Grand potential of free fermions on the bilayer square lattice with two types of bond at T = 1/2

The infinite bilayer square lattice has sites A and B in each cell (r₁,r₂). With a bare letter meaning cell 0, the bonds of type 1 are the translates of A–A(1,0), A–A(0,1), B–B(1,0) and B–B(0,1); those of type 2 are the translates of A–B. Spinless fermions hop with the one-particle matrix h, whose elements are −1 on type 1 and −2 on type 2, with site energies −1 measured from the chemical potential. With Boltzmann's constant 1, bound W = −1/2 − T ln 2 − Ω, where Ω is the grand potential per site.

Bounds are rounded outwards (lower ones down, upper ones up), and the gaps between them come from the printed numbers.

Over h's eigenvalues ε, Ω = ⟨ε⟩/2 − T⟨ln 2cosh(ε/2T)⟩. So W is the mean of g(x) = (1/2) ln cosh(√x) over the spectrum of x = h². As a sum of T ln(1 + x/ν²) over Matsubara frequencies ν, g has derivatives of alternating sign. The largest absolute row sum of h is 7, so x ≤ 49.

Summing the squares in a row of hᵏ gives the diagonal of h²ᵏ.
h²: 2² + 5×1² = 9; h⁴: 9² + 5×4² + 8×2² + 4×1² = 197; h⁶: 38² + 25² + 4×24² + 8×12² + 8×6² + 12×3² + 4×1² = 5925; h⁸: 197² + 136² + 4×128² + 4×88² + 4×84² + 4×48² + 4×46² + 12×24² + 8×12² + 4×8² + 4×6² + 12×4² + 4×1² = 208381.

For k = 0, 1, …, the moments mₖ = ⟨xᵏ⟩ begin 1, 9, 197, 5925, 208381, 7989509, 322687337, 13481593897. The means of (49 − x)xᵏ begin 40, 244, 3728, 81944, 2221160, 68798604.

A Gauss, Radau or Lobatto rule replaces the spectrum by a few weighted nodes with the same moments up to order K, fixing none, one or both ends of x's range as nodes. The others are the roots of a polynomial that is orthogonal under the weight which vanishes at those ends. The rule integrates a Hermite interpolant of g, whose remainder has one sign, so rules with a node at 0 give lower bounds and the others upper bounds.
K = 1: Lobatto gives (40/49) g(0) + (9/49) g(49), so W ≥ 0.579.
   Gauss gives g(9), so W ≤ 1.155.
K = 2: Radau gives (116/197) g(0) + (81/197) g(197/9), so W ≥ 0.819.
   Radau gives (400/429) g(61/10) + (29/429) g(49) ≈ 0.832 + 0.213, so W ≤ 1.045.
K = 3: Lobatto gives 0.4904 g(0) + 0.47359 g(932/61) + 0.03600 g(49) ≈ 0 + 0.7615 + 0.1135, so W ≥ 0.875.
   Gauss, from the roots of 29x² − 1038x + 3629, gives 0.8184 g(3.927) + 0.1816 g(31.87) ≈ 0.535 + 0.450, so W ≤ 0.985.
K = 4: Radau, from the roots of 3629x² − 177051x + 1486358, gives 0.4089 g(0) + 0.49447 g(10.775) + 0.09661 g(38.01) ≈ 0 + 0.6405 + 0.2643, so W ≥ 0.904.
   Radau, from the roots of 5599x² − 148008x + 381022, gives 0.7327 g(2.890) + 0.2442 g(23.54) + 0.02312 g(49) ≈ 0.381 + 0.508 + 0.073, so W ≤ 0.962.
K = 5: Lobatto, from the roots of 190511x² − 7389869x + 48927042, gives 0.3605 g(0) + 0.48927 g(8.4705) + 0.13424 g(30.319) + 0.016033 g(49) ≈ 0 + 0.5431 + 0.3231 + 0.0506, so W ≥ 0.916.
   Gauss, from the roots of 151953x³ − 9224527x² + 127060446x − 226633720, gives 0.6433 g(2.090) + 0.29440 g(17.255) + 0.06228 g(41.36) ≈ 0.2594 + 0.5095 + 0.1787, so W ≤ 0.948.

Gaps are relative to the last row's midpoint, W ≈ 0.933, and some odd K are skipped.
K | W ≥ | W ≤ | gap/W
6 | 0.924 | 0.942 | 1.9%
7 | 0.9276 | 0.9374 | 1.1%
8 | 0.9297 | 0.9354 | 0.61%
10 | 0.9316 | 0.9336 | 0.21%
12 | 0.93231 | 0.93299 | 0.073%
14 | 0.93253 | 0.93278 | 0.027%
16 | 0.932608 | 0.932696 | 0.0094%
18 | 0.932636 | 0.932669 | 0.0035%
20 | 0.932646 | 0.932659 | 0.0014%
These rules and 20 exact moments took 0.2 s. The high-temperature series begins 9/4 − 197/24 + 395/6 − 3542477/5040 ≈ −643.0, with growing terms. Over a range of T, K = 8 gives:
T | W ≥ | W ≤
2 | 0.473895 | 0.473896
1 | 0.72258 | 0.72276
1/2 | 0.9297 | 0.9354
1/4 | 1.054 | 1.082
1/8 | 1.119 | 1.167

Now reverse the hopping's sign on the A–A(1,0) bonds.
h²: 2² + 5×1² = 9; h⁴: 9² + 3×4² + 8×2² + 4×1² = 165; h⁶: 30² + 25² + 2×24² + 2×16² + 2×12² + 6×6² + 12×3² + 2×2² + 4×1² = 3813.
The moments become 1, 9, 165, 3813, 98237, 2684869, …, first differing at m₂. With the same K for both models, it takes K = 5 to prove that this lowers Ω, by W ≥ 0.955 against the old bound, W ≤ 0.948.